Density-matrix bounds for H₂AlNH as the Al–N bond stretches, (7e, 7o)

The model geometry is planar C2v, with these bond lengths in Å: Al–N 1.75; N–H1 1.01; Al–H2, Al–H3 1.59. Angles: Al–N–H1 180°, H2–Al–N 117°. From there Al–N is set to r = 1.5, 1.75, 2.1, 2.5, 3, 3.5 and 4.4 Å, the pieces moving rigidly. At each point H is the Coulomb Hamiltonian of 7 electrons in the 7 natural orbitals of a ²B₂ CASSCF/def2-SVP solution, with 8 inner orbitals (5 a₁, 1 b₁, 2 b₂) kept full. This finite model is defined by its integrals in double precision, and its lower bounds say nothing about the continuum.

Orbitals at 1.75 Å (C2v labels; main atomic weights; outer means beyond the valence shells):
1 (a₁): σ(Al–N, N–H1); N 2s 70%, Al 3p 13%
2 (a₁): σ(N–H1); N 2p 64%, H1 1s 29%
3 (b₁): N 2pπ
4 (b₂): N 2p
5 (b₁): partly outer N p
6 (a₁): σ*(N–H1); H1 1s 60%, N 2p 25%
7 (a₁): σ*(Al–N); Al 3p 30%, Al 3s 24%, non-valence 24%

E(r) is H's lowest doublet eigenvalue, in millihartree (mEh) from −297.948 hartree. The correlation energy will mean its depth below Φ, the high-spin determinant of these orbitals with most weight in that state. How do the lower bounds hold up along this path, and what do they prove about its shape?

Energy bounds are rounded outwards (lower ones down, upper ones up). The gaps and percentages that follow come from the printed numbers.

⟨H⟩ is linear in the one- and two-electron density matrices (the moments), so its minimum under conditions that every state obeys is a lower bound, here certified in interval arithmetic. The minimizing moments are called the optimum. With annihilators a, occupations n = a†a and their total N, ⟨B†B⟩ ≥ 0 for any linear combination B of monomials aa (D), a†a† (Q) or a†a (G). For aaa (T1) or a†aa (T2), the three-electron terms cancel in ⟨B†B + BB†⟩ ≥ 0. With S_z = S = 1/2, the sum rules are ⟨X(N↑ − 4)⟩ = ⟨X(N↓ − 3)⟩ = ⟨XS₊⟩ = 0 for X = 1 or a†a.

Full CI gives the trial state Ψ (²B₂), which is numerically exact, so the gaps below are the lower bounds' own slack.
r | natural occupations | weight of Φ | correlation energy | E ≤
1.5 Å | 1.99 1.98 1.98 1.00 0.02 0.02 0.01 | 0.97 | 68.5 | −19.183
1.75 Å | 1.98 1.98 1.97 1.00 0.03 0.02 0.02 | 0.96 | 73.5 | −73.679
2.1 Å | 1.98 1.97 1.97 1.00 0.03 0.03 0.02 | 0.96 | 80.3 | −40.801
2.5 Å | 1.98 1.96 1.96 1.00 0.04 0.04 0.02 | 0.95 | 86.3 | 27.308
3 Å | 1.98 1.97 1.48 1.00 0.52 0.03 0.02 | 0.64 | 148 | 96.454
3.5 Å | 1.99 1.98 1.16 1.00 0.84 0.03 0.01 | 0.45 | 204 | 111.791
4.4 Å | 1.99 1.98 1.03 1.00 0.97 0.03 0.01 | 0.38 | 240 | 119.655
At 3.5 Å and 4.4 Å, Φ is a poor reference. It may lie well above the Hartree–Fock determinant, which would make the relative gaps there look smaller.

Lower bounds, with each gap as a share of the correlation energy:
r | DQ | DQG | DQG+T1 | DQG+T1+T2
1.5 Å | −273 (371%) | −24.31 (7.5%) | −20.763 (2.3%) | −19.341 (0.23%)
1.75 Å | −349 (375%) | −79.77 (8.3%) | −75.576 (2.6%) | −73.879 (0.27%)
2.1 Å | −345 (379%) | −48.27 (9.3%) | −43.24 (3.0%) | −41.082 (0.35%)
2.5 Å | −301 (380%) | 18.36 (10%) | 24.29 (3.5%) | 26.926 (0.44%)
3 Å | −204 (203%) | 84.81 (7.9%) | 93.01 (2.3%) | 95.998 (0.31%)
3.5 Å | −160 (133%) | 102.42 (4.6%) | 109.47 (1.1%) | 111.572 (0.11%)
4.4 Å | −140 (108%) | 111.13 (3.6%) | 117.740 (0.80%) | 119.490 (0.069%)
mean seconds | 0.1 | 0.2 | 0.4 | 3.1

Next is the DQG optimum, uncertified. An eigenvalue is the least value of a condition's mean square over B with coefficients of norm 1 (– if above −10⁻⁵).
r | DQG gap | largest difference from Ψ's occupations | T1 eigenvalue | T2 eigenvalue | gap closed by T1
1.5 Å | 5.127 | 0.0057 | −0.0034 | −0.0055 | 69%
1.75 Å | 6.091 | 0.0081 | −0.0041 | −0.0067 | 69%
2.1 Å | 7.469 | 0.011 | −0.0053 | −0.0081 | 67%
2.5 Å | 8.948 | 0.015 | −0.0071 | −0.0099 | 66%
3 Å | 11.644 | 0.013 | −0.0069 | −0.011 | 70%
3.5 Å | 9.371 | 0.015 | −0.0076 | −0.011 | 75%
4.4 Å | 8.525 | 0.0050 | −0.0074 | −0.011 | 78%

At 1.75 Å, Ψ has the leading weights |2221000⟩ 0.964, |2201200⟩ 0.0067, |2021020⟩ 0.0056 (digits are occupations of that point's natural orbitals, in order). The DQG optimum violates T1, for example on orbitals 3 [N 2pπ] and 4 [N 2p]. For B = a₄↓a₄↑a₃↓ (braces are anticommutators), {B†, B} = n₃↓n₄↑n₄↓ + (1−n₃↓)(1−n₄↑)(1−n₄↓) = 1 − n₃↓ − n₄↑ − n₄↓ + n₃↓n₄↑ + n₃↓n₄↓ + n₄↑n₄↓ has the rounded mean 0.0000 in Ψ, but −0.0011 in that optimum. Alone, this inequality gains next to nothing.

That optimum also violates T2, for example on orbitals 2 [σ(N–H1)] and 4 [N 2p]. For B = a†₂↓a₄↓a₄↑, {B†, B} = (1−n₂↓)n₄↑n₄↓ + n₂↓(1−n₄↑)(1−n₄↓) = n₂↓ − n₂↓n₄↑ − n₂↓n₄↓ + n₄↑n₄↓ has the rounded mean 0.0000 in Ψ, but −0.0013 in that optimum. Alone, this inequality gains next to nothing.

At 3 Å, where the DQG gap is largest in mEh, Ψ has the leading weights |2221000⟩ 0.642, |2201200⟩ 0.171, |2211100⟩ 0.155. The DQG optimum violates T1, for example on orbitals 1 [mainly s], 2 [σ(Al–N, N–H1)] and 6 [σ*(N–H1)]. For B = a₆↑a₂↑a₁↑, {B†, B} = n₁↑n₂↑n₆↑ + (1−n₁↑)(1−n₂↑)(1−n₆↑) = 1 − n₁↑ − n₂↑ − n₆↑ + n₁↑n₂↑ + n₁↑n₆↑ + n₂↑n₆↑ has the mean 0.002 in Ψ, but −0.002 in that optimum. Alone, this inequality gives E ≥ 84.91, closing 0.9% of the gap.

That optimum also violates T2, for example on orbitals 3 [π(Al–N)], 4 [N 2p], 5 [π*(Al–N)] and 7 [partly outer]. Take B₁ = a†₄↓a₇↑a₃↑ and B₂ = a†₄↓a₇↑a₅↑.
rounded mean of | Ψ | DQG
{B₁†, B₁} = n₃↑(1−n₄↓)n₇↑ + (1−n₃↑)n₄↓(1−n₇↑) = n₄↓ − n₃↑n₄↓ + n₃↑n₇↑ − n₄↓n₇↑ | 0.0056 | 0.0068
{B₂†, B₂} = (1−n₄↓)n₅↑n₇↑ + n₄↓(1−n₅↑)(1−n₇↑) | 0.0030 | 0.0011
{B₁†, B₂} = [(1−n₄↓)n₇↑ − n₄↓(1−n₇↑)]a†₃↑a₅↑ = −(n₄↓ − n₇↑)a†₃↑a₅↑ | 0.0022 | 0.0043
In the last column the cross term's size exceeds the Cauchy–Schwarz limit √(0.0068×0.0011) = 0.0027. For B = B₁ − 2B₂, ⟨B†B + BB†⟩ = 0.0068 + 4×0.0011 − 4×0.0043 = −0.0060, against 0.0088 in Ψ. Alone, this 2×2 block gains next to nothing.

At 4.4 Å, Ψ has the leading weights |2221000⟩ 0.383, |2201200⟩ 0.350, |2211100⟩ 0.244. The DQG optimum violates T1, for example on orbitals 2 [σ(N–H1)], 3 [π(Al–N)], 5 [π*(Al–N)] and 6 [σ*(N–H1)]. Take B₁ = a₆↓a₅↑a₂↓ and B₂ = a₆↓a₃↓a₂↑.
rounded mean of | Ψ | DQG
{B₁†, B₁} = n₂↓n₅↑n₆↓ + (1−n₂↓)(1−n₅↑)(1−n₆↓) = 1 − n₂↓ − n₅↑ − n₆↓ + n₂↓n₅↑ + n₂↓n₆↓ + n₅↑n₆↓ | 0.0025 | 0.0018
{B₂†, B₂} = n₂↑n₃↓n₆↓ + (1−n₂↑)(1−n₃↓)(1−n₆↓) | 0.0022 | 0.0008
{B₁†, B₂} = [n₆↓ + (1−n₆↓)]a†₂↓a†₅↑a₃↓a₂↑ = a†₂↓a†₅↑a₃↓a₂↑ | 0.0001 | −0.0038
In the last column the cross term's size exceeds the Cauchy–Schwarz limit √(0.0018×0.0008) = 0.0012. For B = B₁ + B₂, ⟨B†B + BB†⟩ = 0.0018 + 0.0008 − 2×0.0038 = −0.0050, against 0.0049 in Ψ. Alone, this 2×2 block gains next to nothing.

One point's lower bound and another's upper bound enclose E(4.4 Å) − E(1.75 Å), which the trial energies put at 193.334.
conditions | at least | at most | width over that
DQG | 111.13 − (−73.679) = 184.809 | 119.655 − (−79.77) = 199.425 | 7.6%
DQG+T1 | 117.740 − (−73.679) = 191.419 | 119.655 − (−75.576) = 195.231 | 2.0%
DQG+T1+T2 | 119.490 − (−73.679) = 193.169 | 119.655 − (−73.879) = 193.534 | 0.19%
DQG proves that 1.75 Å is the lowest of these points in this orbital space, whereas DQ cannot rule out 1.5 Å, 2.1 Å, 2.5 Å, 3 Å, 3.5 Å or 4.4 Å.